Order of two Bloch levels at Γ in a tetragonal lattice with space group P4₂2₁2

A particle in the infinite continuum has H = −∇² + V, with

V = 0.8 C₁ + 0.6 C₂ − 1.5 C₃
C₁ = cos x cos z + cos y cos z
C₂ = cos x sin 2z − cos y sin 2z
C₃ = sin x sin y cos 3z

The coordinates are the phases bᵢ·r of the cell's reciprocal basis, so ∇² = ∂x² + ∂y² + 0.25∂z², with energies in units of ħ²b₁²/2m. Reciprocal vectors G = (h, j, l) have integer entries, and |G|² = h² + j² + 0.25l².

At Bloch vector k = (0, 0, 0), sector A is even under (x, y, z) → (−x + π, y + π, −z + π), and odd under (−y, −x, −z). Sector B is odd under (−x + π, y + π, −z + π) and (y + π, −x + π, z + π). Bound their lowest levels, E_A and E_B, and Δ = E_B − E_A.

Bounds are rounded outwards (lower ones down, upper ones up). Percentages and bounds on Δ come from the printed numbers.

Term by term V ≥ −(0.8×2 + 0.6×2 + 1.5×1) = −4.3, and subdividing the cell proves V ≥ v = −1.93.

Sector A has symmetrized waves of kinetic energy 0.25, 1.25, 2, …, of which 15 are needed.

function | kinetic energy t | mean square
f₁ = sin z | 0.25 | 1/2
f₂ = cos x cos z − cos y cos z | 1.25 | 1/2
f₃ = cos x sin 2z + cos y sin 2z | 2 | 1/2
f₄ = cos x cos y sin z | 2.25 | 1/8
f₅ = sin 3z | 2.25 | 1/2
f₆ = sin x sin y sin 2z | 3 | 1/8
f₇ = cos x cos 3z − cos y cos 3z | 3.25 | 1/2
f₈ = cos 2x − cos 2y | 4 | 1
f₉ = cos 2x sin z + cos 2y sin z | 4.25 | 1/2
f₁₀ = cos x cos y sin 3z | 4.25 | 1/8
f₁₁ = sin 2x sin y sin z + sin x sin 2y sin z | 5.25 | 1/4
f₁₂ = sin x sin y sin 4z | 6 | 1/8
f₁₃ = cos 2x sin 3z + cos 2y sin 3z | 6.25 | 1/2
f₁₄ = cos 2x cos 4z − cos 2y cos 4z | 8 | 1/2
f₁₅ = sin 2x sin y sin 5z + sin x sin 2y sin 5z | 11.25 | 1/4

C₁f₁ = (1/2) f₃
C₂f₁ = (1/2) f₂ − (1/2) f₇
C₃f₁ = −(1/2) f₆ + (1/2) f₁₂
Vf₁ = 0.3 f₂ + 0.4 f₃ + 0.75 f₆ − 0.3 f₇ − 0.75 f₁₂
C₁f₃ = (1/2) f₁ + f₄ + (1/2) f₅ + (1/4) f₉ + f₁₀ + (1/4) f₁₃
C₂f₃ = (1/4) f₈ − (1/4) f₁₄
C₃f₃ = −(1/4) f₁₁ + (1/4) f₁₅
Vf₃ = 0.4 f₁ + 0.8 f₄ + 0.4 f₅ + 0.15 f₈ + 0.2 f₉ + 0.8 f₁₀ + 0.375 f₁₁ + 0.2 f₁₃ − 0.15 f₁₄ − 0.375 f₁₅

So f₁ has energy θ = 0.25, and squared couplings (after normalization) w₂ = 0.3² = 0.09, w₃ = 0.4² = 0.16, w₆ = 0.75²/4 = 0.140625, w₇ = 0.3² = 0.09 and w₁₂ = 0.75²/4 = 0.140625. Orthogonal to f₁ and f₃, H ≥ t + v ≥ 1.25 − 1.93 = −0.68. So E = −0.79 is a lower bound if the Schur complement of H − E on f₁ and f₃ is nonnegative. Each other function lowers that by at most the product of its couplings over t + v − E, which leaves 1/2 × [[a, b], [b, c]], with
a = 1.04 − 0.09/0.11 − 0.140625/1.86 − 0.09/2.11 − 0.140625/4.86 ≥ 0.074
c = 2.79 − 0.32/1.11 − 0.045/2.86 − 0.2/3.11 − 0.0703125/4.11 − 0.04/5.11 − 0.0225/6.86 − 0.0703125/10.11 ≥ 2.386
b = 0.4
As a > 0 and ac ≥ b², E_A ≥ −0.79. From above, f₁ + u f₃ has energy (0.25 + 0.8 u + 2 u²)/(1 + u²), and u = −0.22 gives E_A ≤ 0.17.

Sector B starts at t = 0.25, 1, 1.25, …, of which eleven are needed.

function | t | mean square
g₁ = cos z | 0.25 | 1/2
g₂ = cos x + cos y | 1 | 1
g₃ = cos x sin z − cos y sin z | 1.25 | 1/2
g₄ = cos x cos 2z + cos y cos 2z | 2 | 1/2
g₅ = cos x cos y cos z | 2.25 | 1/8
g₆ = sin x sin y cos 2z | 3 | 1/8
g₇ = cos x sin 3z − cos y sin 3z | 3.25 | 1/2
g₈ = cos 2x cos z + cos 2y cos z | 4.25 | 1/2
g₉ = cos 2x sin 2z − cos 2y sin 2z | 5 | 1/2
g₁₀ = sin x sin y cos 4z | 6 | 1/8
g₁₁ = sin 2x sin y cos 3z + sin x sin 2y cos 3z | 7.25 | 1/4

C₁g₁ = (1/2) g₂ + (1/2) g₄
C₂g₁ = (1/2) g₃ + (1/2) g₇
C₃g₁ = (1/2) g₆ + (1/2) g₁₀
Vg₁ = 0.4 g₂ + 0.3 g₃ + 0.4 g₄ − 0.75 g₆ + 0.3 g₇ − 0.75 g₁₀
C₁g₂ = g₁ + 2 g₅ + (1/2) g₈
C₂g₂ = (1/2) g₉
C₃g₂ = (1/2) g₁₁
Vg₂ = 0.8 g₁ + 1.6 g₅ + 0.4 g₈ + 0.3 g₉ − 0.75 g₁₁

Here θ = 0.25, and w₂ = 0.4²×2 = 0.32, w₃ = 0.3² = 0.09, w₄ = 0.4² = 0.16, w₆ = 0.75²/4 = 0.140625, w₇ = 0.3² = 0.09 and w₁₀ = 0.75²/4 = 0.140625. Keeping g₁ and g₂, with E = −0.85 below 1.25 − 1.93:
a = 1.1 − 0.09/0.17 − 0.16/0.92 − 0.140625/1.92 − 0.09/2.17 − 0.140625/4.92 ≥ 0.253
c = 3.7 − 0.64/1.17 − 0.16/3.17 − 0.09/3.92 − 0.28125/6.17 ≥ 3.033
b = 0.8
As a > 0 and ac ≥ b², E_B ≥ −0.85. From above, g₁ + u g₂ has energy (0.25 + 1.6 u + 2 u²)/(1 + 2 u²), and u = −0.38 gives E_B ≤ −0.05.

So far −1.02 ≤ Δ ≤ 0.74, which leaves the order open. Now let P project on a sector's n functions of least kinetic energy, listed above or not. Ritz's upper bound ignores the rest. Schur's lower bound keeps the couplings to them, but lowers V to −1.93 among them. Aronszajn's lowers W = V + 1.93 ≥ 0 to WP(PWP)⁻¹PW, and also bounds the second level, which Temple's inequality needs.

sector | n | Ritz (upper) | Schur | Aronszajn | Temple | (upper − best lower)/splitting | time
A | 1 | 0.25 | −0.81 | −0.74 | no bound | 389% | 4 ms
A | 3 | 0.09 | −0.17 | −0.13 | −2.39 | 87% | 4 ms
A | 7 | 0.011 | −0.038 | −0.035 | −0.180 | 18% | 4 ms
A | 18 | −0.0167 | −0.0223 | −0.0221 | −0.0483 | 2.1% | 5 ms
A | 40 | −0.02020 | −0.02106 | −0.02103 | −0.02820 | 0.33% | 8 ms
A | 88 | −0.0209135 | −0.0209227 | −0.0209226 | −0.0210727 | 0.0036% | 19 ms
A | 195 | −0.02092179 | −0.02092183 | −0.02092183 | −0.02092260 | 1.6×10⁻⁵% | 70 ms
B | 1 | 0.25 | −1.23 | −1.03 | no bound | 503% | 2 ms
B | 3 | −0.10 | −0.52 | −0.45 | −3.10 | 138% | 2 ms
B | 7 | −0.19 | −0.35 | −0.34 | −0.59 | 59% | 3 ms
B | 16 | −0.252 | −0.283 | −0.282 | −0.395 | 12% | 5 ms
B | 36 | −0.27439 | −0.27536 | −0.27533 | −0.28340 | 0.37% | 7 ms
B | 81 | −0.275191 | −0.275206 | −0.275206 | −0.275427 | 0.0059% | 17 ms
B | 182 | −0.27520418 | −0.27520423 | −0.27520423 | −0.27520519 | 2.0×10⁻⁵% | 64 ms

Hence −0.25428244 ≤ Δ ≤ −0.25428235, and B is lower. Among all the levels at this k (uncertified), E_A is band 3 and E_B is band 2.

First-order perturbation theory gives Δ = 0, missing the splitting. Second order gives 0.25 − 0.09/1 − 0.16/1.75 − 0.140625/2.75 − 0.09/3 − 0.140625/5.75 ≈ −0.037 for A, which is provably too low, by about 6.3% of |Δ|. For B it gives 0.25 − 0.32/0.75 − 0.09/1 − 0.16/1.75 − 0.140625/2.75 − 0.09/3 − 0.140625/5.75 ≈ −0.464, which is provably too low, by about 74% of |Δ|.

Against E_A ≈ −0.0209, at n = 7 the Ritz value, 0.0108, is 0.0317 too high and the Schur bound, −0.0371, is 0.0162 too low. The omitted part of the state has mean kinetic energy 5.8 and mean potential −0.1 (uncertified), where the bound assumes −1.93. Giving every omitted function the least of their kinetic energies, 4, makes the Schur bound −0.0771, which multiplies its error by 3.5. Using the floor −4.3 instead makes the Schur bound −0.4107, which multiplies its error by 24.